# A lower bound from separate bonds, with squares for the couplings between them: two C–N π bonds and two lone pairs of cyanic acid with its C–O–H angle at 95°

Cyanic acid (CHNO, SMILES OC#N), with its C–O–H angle set to 95°. It lies in the xy plane. Bond lengths in Å: C–N 1.14. We keep 8 electrons in 6 atom-centred combinations of RHF/6-31G* orbitals, and freeze the other 14. They are 1 = pz(O), 2 = sp(N), 3 = p(C), 4 = p(N), 5 = pz(C), 6 = pz(N). Only the Coulomb integrals (pp|qq) and the larger exchange integrals (pq|pq) are kept, and the mean field of the others is included in h.

H = Σ h_pq E_pq + ½ Σ (pq|rs) (E_pq E_rs − δ_qr E_ps), where E_pq = a†_p↑ a_q↑ + a†_p↓ a_q↓. It is defined by these rounded integrals, in units of 10 millihartree, with h_pq = h_qp and (pq|rs) = (qp|rs) = (rs|pq). Any others are zero.
h11 = −289, h22 = −372, h33 = −309, h44 = −362, h55 = −312, h66 = −362, h15 = −16, h16 = 4, h34 = −22, h56 = −21
(11|11) = 80, (11|22) = 19, (11|33) = 36, (11|44) = 22, (11|55) = 36, (11|66) = 22, (22|22) = 76, (22|33) = 33, (22|44) = 65, (22|55) = 33, (22|66) = 66, (33|33) = 64, (33|44) = 39, (33|55) = 58, (33|66) = 38, (44|44) = 74, (44|55) = 38, (44|66) = 66, (55|55) = 65, (55|66) = 39, (66|66) = 74
(24|24) = 9, (26|26) = 9, (35|35) = 3, (46|46) = 4

Proved bounds are rounded outwards, the gaps between them come from the printed numbers, and a number after “at most” is rounded up. Means, estimates and other approximate numbers below are rounded one at a time, so a list of them can miss its exact total in the last digit, and one that shows as zero may just be small. The bounds and gains that are used to compare choices come from unrounded coefficients, so a proof with rounded ones can differ from them. Choices that are combined are tuned again together, so their gains do not simply add.

The aim is to bound the lowest energy E of 8 electrons from below, while solving nothing larger than two orbitals. Write E12 for E_pq with p = 1 and q = 2, n1 = E11, T12 = E12 + E21, d1 = n1 (n1 − 1)/2 for double occupation, and |X|² = X†X.

An exchange integral K = (pq|pq) contributes −½ K n_p n_q − 2K S_p·S_q + K P_pq to H, where S_p is the spin in orbital p and P_pq = (E_pq² + E_qp²)/2 moves a pair. Between fragments, count its first term as part of the Coulomb repulsion.

## Choosing the fragments

Keep together pairs of orbitals that form bonds in the Hartree–Fock state, and give each fragment the number of electrons that it has there, rounded:
A: orbital 1, with two electrons
B: orbital 2, with two electrons
C: orbitals 3 and 4, joined by h34 = −22, with two electrons
F: orbitals 5 and 6, joined by h56 = −21, with two electrons
Solving each bond in the mean field of the rest gives occupations near m = (2, 2, 0.9, 1.1, 1, 1). The potential that these put on each orbital from the other fragments is (152.6, 228.75, 232.5, 267, 230.65, 271.6). Measure each fragment's excess of electrons Q, and each bond's dipole D, from them:
QA = n1 − 2, QB = n2 − 2, QC = n3 + n4 − 2, QF = n5 + n6 − 2
DC = (n3 − n4)/2 + 0.1, DF = (n5 − n6)/2

Then, with the mean field's double counting as the constant,
H = −883.95 + HA + HB + HC + HF + W − 16 T15 + 4 T16 − 18 S2·S4 + 9 P24 − 18 S2·S6 + 9 P26 − 6 S3·S5 + 3 P35 − 8 S4·S6 + 4 P46
HA = −136.4 n1 + 80 d1
HB = −143.25 n2 + 76 d2
HC = −76.5 n3 − 95 n4 + 64 d3 + 74 d4 + 39 n3 n4 − 22 T34
HF = −81.35 n5 − 90.4 n6 + 65 d5 + 74 d6 + 39 n5 n6 − 21 T56
W = 19 QA QB + 29 QA QC + 29 QA QF + 14 QA DC + 14 QA DF + 46.75 QB QC + 47.25 QB QF − 27.5 QB DC − 28.5 QB DF + 49.125 QC QF − 3.75 QC DF − 3.75 QF DC + 44.5 DC DF

## A trial state

Each bond's lowest singlet comes from a 3 × 3 matrix. With the electrons created in the order of their orbitals, up before down, the fragments' states are close to
φA = |2⟩, with ⟨HA⟩ ≈ −192.80
φB = |2⟩, with ⟨HB⟩ ≈ −210.50
φC = 30|20⟩ + 50|↑↓⟩ − 50|↓↑⟩ + 44|02⟩, with ⟨HC⟩ ≈ −164.98 and ⟨DC²⟩ ≈ 0.35
φF = 33|20⟩ + 50|↑↓⟩ − 50|↓↑⟩ + 37|02⟩, with ⟨HF⟩ ≈ −162.29 and ⟨DF²⟩ ≈ 0.33
From the unrounded means, their product Φ has an energy of about −1614.46. Mixing in a little of what the couplings do to it, in amounts that are tuned numerically with the whole of H, gives
ψ = (1 − 0.3 DC DF + 0.24 E51 − 0.05 E61) Φ
and summing exactly over its determinants shows that E ≤ −1622.23.

## A first bound

Each T lies between −2 and 2, so the hops between fragments contribute at least −40. Each P_pq − 2 S_p·S_q is at least −1, as its two parts act on different occupations, so the exchange contributes at least −25. W has only cross terms, and since 2xy ≥ −x² − y², it becomes a sum of squares once enough of each Q² and D² is added. What is added is subtracted from that fragment's Hamiltonian. The amounts are tuned numerically. A Q² costs nothing so long as the fragment still prefers its own number of electrons, but a D² costs its mean value, so the tuning keeps those small.

Completing squares exactly, with the last Q eliminated, confirms that
W + 4.6 QA² + 46.2 QB² + 36.9 QC² + 36.4 QF² + 22.4 DC² + 22.8 DF² ≥ 0.
Subtract from each fragment's Hamiltonian all the terms that were added for it to complete squares, and also μQ, with μ = −12, which changes nothing as the Q add up to zero. Its lowest levels with each number of electrons, rounded down, are then these.

| fragment | 0 | 1 | 2 | 3 | 4 |
| --- | --- | --- | --- | --- | --- |
| A | −42.40 | −153.00 | −192.80 | none | none |
| B | −208.80 | −201.45 | −210.50 | none | none |
| C | −171.83 | −163.57 | −173.86 | −163.07 | −172.83 |
| F | −169.60 | −161.46 | −171.29 | −161.23 | −170.10 |

Adding the lowest of each gives E ≥ −883.95 − 40 − 25 − 192.8 − 210.5 − 173.86 − 171.29 = −1697.4.

The lower bound is at most 75.17 below the upper bound. Evaluating each nonnegative part in ψ shows where that slack lies.

| part | slack |
| --- | --- |
| the bound on the hops | 29.37 |
| the bound on the exchange | 25.00 |
| the quadratic form | 13.51 |
| fragment A, above its lowest level | 3.08 |
| fragment B, above its lowest level | 0.00 |
| fragment C, above its lowest level | 1.60 |
| fragment F, above its lowest level | 2.61 |

## What to improve

The couplings lower the energy from Φ to ψ by only about 7.77, as they act at second order, while this bound pays for them at first order. The cure is to use squares whose large part gives zero on Φ.

For the hops, it may help to use each bond's bonding and antibonding orbitals, which are nearly full and nearly empty unless the bond is stretched. Name them after the bond, with a star for antibonding. Before normalizing, simple ones are
C = (1, 1) and C* = (1, −1) on orbitals 3 and 4, with ⟨nC*⟩ ≈ 0.06 in φC
F = (1, 1) and F* = (1, −1) on orbitals 5 and 6, with ⟨nF*⟩ ≈ 0.06 in φF
Between the normalized orbitals, the hops are
−(12/√2) T(1, F) − (20/√2) T(1, F*)

With the best coefficients, better squares would gain this much (computed, not proved).

| better squares for | gain |
| --- | --- |
| the hops as they stand | 32.04 |
| the hops in terms of bonding and antibonding orbitals | 32.14 |
| the exchange | 21.26 |
| the dipoles | 11.72 |

Combined with the exchange and the dipoles, the two ways of treating the hops would gain about 58.43 and 58.43 in all, when tuned together. Treat the hops in terms of bonding and antibonding orbitals, the exchange and the dipoles.

Besides rounding, two things can make a proof fall short: its tuning leaves safety margins, and it doesn't split a coupling between two fragments if either unrounded part would be under a fifth of it.

## Squares for the hops that Pauli's principle blocks

A hop τ T between two nearly full orbitals p and q can hardly act. Summing over spin, |α a_p† − τ a_q†|²/α = τ T_pq + α (2 − n_p) + (τ²/α)(2 − n_q), in which both new terms nearly vanish on Φ. Between two nearly empty orbitals, use |α a_p + τ a_q|²/α in the same way. With α tuned, and rounding up,
−(12/√2) T(1, F) + 7(2 − n1) + 10.3(2 − nF) ≥ 0

## Squares for the charge transfer

Let [Q > 0] and [Q < 0] project on too many and too few electrons in the fragment of orbital p. Removing an electron from p either starts from Q > 0 or ends at Q < 0, so, summing over spin,
|α a_p [Q > 0] + τ a_q|²/α + |α′ a_p† [Q < 0] − τ a_q†|²/α′ = τ T_pq + α n_p [Q > 0] + (τ²/α) n_q + α′ (2 − n_p) [Q < 0] + (τ²/α′)(2 − n_q).
The terms with α and α′ act only on ionized fragments, whose levels have room to come down. A hop's coefficient can be split into a part τ for each of its ends, to use the room in both fragments. With tuned values, and rounding up,
−(20/√2) T(1, F*) + 35.4(2 − n1) [QA < 0] + 5.65(2 − nF*) ≥ 0

## Squares for the exchange

The spin S_p of one orbital in a bond turns the bond's singlet into its triplet. So does the anti-Hermitian spin current S_pq − S_qp, where S_pq = ½ a_p† σ a_q with σ the Pauli matrices. A combination Y of the two annihilates the singlet if, apart from its sign, the current's coefficient is the covalent amplitude divided by the sum of the ionic ones. Rounding that gives
Y3 = S3 − 0.68(S34 − S43)
Y4 = S4 + 0.68(S34 − S43)
Y6 = S6 + 0.71(S56 − S65)

The spin of a filled or empty orbital gives zero on Φ as it is, so there Y_p = S_p. For a spin S_r in another fragment, summing over components, |α Y_p + ½ τ S_r|²/α = τ S_p·S_r + α |Y_p|² + (τ²/4α) S_r², and α can grow until an excited level of p's fragment comes down to its ground state. With tuned values, and rounding up,
−18 S2·S4 + 5.26|Y4|² + 15.4 S2² ≥ 0
−18 S2·S6 + 5.3|Y6|² + 15.3 S2² ≥ 0
−6 S3·S5 + 3.58|Y3|² + 2.52 S5² ≥ 0
−2 S4·S6 + 1.1|Y4|² + 0.91 S6² ≥ 0
−6 S4·S6 + 3.45|Y6|² + 2.61 S4² ≥ 0

Removing a pair from orbital p, with b_p = a_p↓ a_p↑, either starts from Q > 0 in its fragment or ends at Q < −1. With brackets for the projectors on these, and e_p = 1 − n_p + d_p for an empty orbital, the squares |α b_p [Q > 0] + τ b_q|²/α + |α′ b_p† [Q < −1] + τ b_q†|²/α′ give, after rounding up,
9 P24 + 11.1 e2 [QB < −1] + 7.3 e4 ≥ 0
9 P26 + 11.9 e2 [QB < −1] + 6.81 e6 ≥ 0
2 P35 + 1.98 d3 [QC > 0] + 2.03 d5 + 63 e3 [QC < −1] + 0.07 e5 ≥ 0
P35 + 1.3 d5 [QF > 0] + 0.77 d3 + 29 e5 [QF < −1] + 0.04 e3 ≥ 0
2 P46 + 5 d4 [QC > 0] + 0.8 d6 + 16 e4 [QC < −1] + 0.25 e6 ≥ 0
2 P46 + 6.4 d6 [QF > 0] + 0.63 d4 + 14 e6 [QF < −1] + 0.29 e4 ≥ 0

## Squares for the dispersion

Give half of each product of two dipoles to each of its bonds. The terms of W with a dipole are then Σ D V, where the fields are
VC = 14 QA − 27.5 QB − 3.75 QF + 22.25 DF
VF = 14 QA − 28.5 QB − 3.75 QC + 22.25 DC
D doesn't vanish on a bond's state φ, but the anti-Hermitian current E_pq − E_qp excites φ in nearly the same way. So R = D + y (E_pq − E_qp) nearly annihilates it, when y minimizes the length of Rφ:
RC = DC − 0.36(E34 − E43), with ⟨|RC|²⟩ ≈ 0.003 in φC
RF = DF − 0.35(E56 − E65), with ⟨|RF|²⟩ ≈ 0.002 in φF
The current drops out of the cross term of the square w |R + V/2w|² = w |R|² + D V + V²/4w, because it commutes with V. That replaces D V by −V²/4w, a polarization energy, and subtracts w |R|² from the bond's Hamiltonian. So w can grow until that brings one of the bond's other levels down to φ. Tuning all the coefficients together gives w = 35.4 for C and w = 32.6 for F. What is left of W is its terms with two Q, which we call W′.

## The improved bound

Completing squares exactly, with the last Q eliminated, confirms that
W′ − VC²/141.6 − VF²/130.4 + 19.1 QA² + 49.2 QB² + 23.4 QC² + 26.8 QF² + 8.8 DC² + 7 DF² ≥ 0.
Subtract from each fragment's Hamiltonian all the terms that were added for it to complete squares, and also μQ, with μ = 5.4, which changes nothing as the Q add up to zero. Its lowest levels with each number of electrons, rounded down, are then these.

| fragment | 0 | 1 | 2 | 3 | 4 |
| --- | --- | --- | --- | --- | --- |
| A | −150.40 | −192.50 | −192.80 | none | none |
| B | −209.00 | −210.08 | −210.50 | none | none |
| C | −169.88 | −137.00 | −172.00 | −171.73 | −162.23 |
| F | −178.43 | −161.07 | −180.32 | −180.04 | −177.03 |

Adding the lowest of each gives E ≥ −883.95 − 192.8 − 210.5 − 172 − 180.32 = −1639.57.

The lower bound is at most 17.34 below the upper bound. Evaluating each nonnegative part in ψ shows where that slack lies.

| part | slack |
| --- | --- |
| the squares for T(1, F) | 1.00 |
| the squares for T(1, F*) | 2.82 |
| the squares for S2·S4 | 0.00 |
| the squares for P24 | 0.88 |
| the squares for S2·S6 | 0.12 |
| the squares for P26 | 0.95 |
| the squares for S3·S5 | 1.22 |
| the squares for P35 | 0.55 |
| the squares for S4·S6 | 1.77 |
| the squares for P46 | 0.59 |
| the square with RC | 0.53 |
| the square with RF | 0.55 |
| the quadratic form | 3.96 |
| fragment A, above its lowest level | 0.02 |
| fragment B, above its lowest level | 0.00 |
| fragment C, above its lowest level | 1.53 |
| fragment F, above its lowest level | 0.84 |
| rounding of the total and of the rows above | 0.01 |

## Result

So −1639.57 ≤ E ≤ −1622.23 is proved for this Hamiltonian. The window is 17.34 wide (about 173 millihartree). Diagonalizing in floating point gives E ≈ −1623.42, which isn't part of the proof.